Barta's bound for the XXZ model on a polyhedron of 24 triangles and 2 quadrilaterals

For 16 spins 1/2, H = Σ (−SᵢˣSⱼˣ − SᵢʸSⱼʸ + 2 SᵢᶻSⱼᶻ) over 40 bonds: the path 1–2–…–16, 1–3, 1–5, 1–6, 2–6, 2–12, 3–5, 3–12, 3–13, 4–8, 4–16, 5–7, 5–8, 6–11, 6–12, 7–10, 8–10, 8–16, 9–15, 9–16, 10–14, 10–15, 11–14, 12–14, 13–16, 14–16. Bound the lowest energy E with total Sᶻ = 0, and the step from E to the lowest energy with Sᶻ = 1.

Bounds are rounded outwards (lower ones down, upper ones up) unless marked “about”, and the stars' minima are rounded down. Errors and the step's range come from the printed bounds.

Every exchange element is −1/2, though the graph has odd loops, so E ≥ min Hψ/ψ for any ψ > 0 on the 12,870 configurations with 8 spins down. If a counts antiparallel bonds, ψ = 1 has Hψ/ψ = 20 − 1.5a. As a is at most 28 and averages 40×2×8×8/(16×15) = 64/3, −22 ≤ E ≤ −12.000.

Take ψ = tᵃ with t = 1.28. Exchanging an antiparallel bond's spins adds −½t^(the change in a) to the diagonal energy. The worst configuration at each a:
a | configurations | down spins of the worst | Hψ/ψ
28 | 18 | {2,4,5,6,9,10,13,14} | −8 − ½(28t⁻²) ≥ −16.545
26 | 844 | {1,3,4,7,9,10,12,14} | −6 − ½(12 + 14t⁻²) ≥ −16.273
24 | 2794 | {2,3,5,8,9,10,11,13} | −4 − ½(5t² + 12 + 7t⁻²) ≥ −16.233
22 | 3836 | {1,3,5,8,9,10,11,13} | −2 − ½(10t² + 12) ≥ −16.192
20 | 3030 | {2,3,4,8…12} | −½(20t²) ≥ −16.384
18 | 1564 | {3,4,5,7,8,10,11,12} | 2 − ½(2t⁶ + 3t⁴ + 8t² + 4 + t⁻²) ≥ −15.284
16 | 516 | {2,6…12} | 4 − ½(12t⁴ + 4t²) ≥ −15.383
14 | 236 | {1,5…11} | 6 − ½(4t⁶ + 8t⁴ + 2t²) ≥ −15.172
12 | 16 | {1…7,11} | 8 − ½(3t⁶ + 3t⁴ + 5t² + t⁻²) ≥ −7.025
10 | 16 | {1…6,11,12} | 10 − ½(6t⁶ + 4t⁴) ≥ −8.563
So E ≥ −16.545. Raising t worsens the row a = 20, and lowering it a = 28. Numerically, those values of a hold 3.3% and 4.1% of the true state's weight.

For comparison, a star of d bonds with Sᶻ = m has its lowest level at −Δ/4 − ½√((d+1)²/4 + (Δ² − 1)m²) if |m| ≤ (d − 1)/2, where Δ = 2 is the zz coupling. Its polarized states, at Δd/4, lie higher. H is half the sum of the stars of 4 and 6 bonds around every site, with the minima −0.5 − ½√(2.5² + 3×1.5²) and −0.5 − ½√(3.5² + 3×2.5²), so E ≥ ½(−8×2.303 − 8×3.284) = −22.348.

The eigenvector certifies −14.88956 ≤ E ≤ −14.88955. Barta's and Rayleigh's bounds, each optimized, with parameters counted after symmetry and errors relative to that upper end:
  tᵃ (1 parameter): −16.490 (11%) and −14.746 (0.96%)
  a factor per bond (7 parameters): −16.059 (7.9%) and −14.798 (0.61%)
  + pairs at distance 2 (19 parameters, 0.1 s): −15.699 (5.4%) and −14.867 (0.15%)
  + all pairs (22 parameters, 0.1 s): −15.631 (5.0%) and −14.869 (0.14%)
Rayleigh's best t is about 1.358, and at its unrounded value Barta's bound is about −22.0.

With 7 spins down, such functions give [−15.21, −14.444]. So by them alone the step lies between −15.21 + 14.869 = −0.341 and −14.444 + 15.631 = 1.187, which doesn't even show its sign. That sector's eigenvector certifies [−14.46483, −14.46482], and the two eigenvectors narrow the difference to [0.42472, 0.42474].